An electron in a hexagonal nanocrystal with 13 facets

In nm, the crystal is cut out by z ≥ −2, x + z ≤ 4 and x + 2z ≤ 5, with their images under rotations by 60° about z. Bound the lowest eigenvalue λ of the continuum −∇² with hard walls, and the confinement energy 38.1λ/m meV for an effective mass of m = 0.13 electron masses.

Bounds are rounded outwards (lower ones down, upper ones up). Gaps, percentages and energies in meV come from the printed bounds.

facet | copies | corners | area | distance from (0, 0, 1/2) | copies×area/distance
z = −2 | 1 | (−6, −2√3, −2), (0, −4√3, −2), (6, −2√3, −2), (6, 2√3, −2), (0, 4√3, −2), (−6, 2√3, −2) | 72√3 | 5/2 | 144√3/5
x + z = 4 | 6 | (6, −2√3, −2), (6, 2√3, −2), (3, √3, 1), (3, −√3, 1) | 9√6 | 7√2/4 | 216√3/7
x + 2z = 5 | 6 | (3, −√3, 1), (3, √3, 1), (0, 0, 5/2) | 3√15/2 | 4√5/5 | 45√3/4

The volume is 60√3 + 63√3 + 12√3 = 135√3, and a ball of that volume has a lower level (Faber–Krahn), so λ ≥ 0.6757. A trial state that is constant on scaled copies of the surface gives λ ≤ π²Σ(area/distance)/(3×volume) ≈ π²×122.81/(3×233.83), at most 1.728.

The section at height z has the area S = 32√3 − 16√3 z + 2√3 z² for −2 ≤ z ≤ 1 and 50√3 − 40√3 z + 8√3 z² for 1 ≤ z ≤ 5/2. By Faber–Krahn in the plane it costs at least V = (2.4048255…)²π/S, so the lowest level of −f″ + Vf is a lower bound. With each slab's least V, integrate −f″ + Vf = 0.908f downwards from f(5/2) = 0:

down to z | largest S | V ≥ | −f′/f
2.25 | 0.8660 | 20.9 | 5.54
2 | 3.464 | 5.24 | 2.88
1.75 | 7.794 | 2.33 | 1.90
1.5 | 13.86 | 1.31 | 1.36
1.25 | 21.65 | 0.839 | 1.00
1 | 31.18 | 0.582 | 0.734
0.75 | 36.59 | 0.496 | 0.531
0.5 | 42.44 | 0.428 | 0.362
0.25 | 48.71 | 0.372 | 0.207
0 | 55.43 | 0.327 | 0.057
−0.25 | 62.57 | 0.290 | −0.098
−0.5 | 70.148 | 0.259 | −0.269
−0.75 | 78.16 | 0.232 | −0.473
−1 | 86.60 | 0.209 | −0.739
−1.25 | 95.48 | 0.190 | −1.13
−1.5 | 104.8 | 0.173 | −1.85
−1.75 | 114.5 | 0.158 | −3.86
−2 | 124.7 | 0.145 | −214

With no node, λ ≥ 0.908. Among states even under x → −x and y → −y, Liu's Crouzeix–Raviart bound (11664 faces) puts the first two levels above 0.998 and 1.91. Given the second, Lehmann–Goerisch turns each Ritz upper bound into a lower one, here with polynomials on 55 tetrahedra:

degree | functions | lower | upper | gap/upper | time
2 | 66 | 1.072 | 1.158 | 7.4% | 10 ms
3 | 229 | 1.1175 | 1.1222 | 0.42% | 30 ms
4 | 552 | 1.11978 | 1.12069 | 0.081% | 50 ms
6 | 1898 | 1.12027 | 1.12047 | 0.018% | 0.3 s

With 1.12027 ≤ λ ≤ 1.12047, the energy is 328.325 to 328.384 meV, of which Faber–Krahn proves 60% and the slices 81%. The lowest level that is odd under x → −x lies in [1.7323, 1.7345], by the same method, so it is 179.31 to 180.02 meV higher.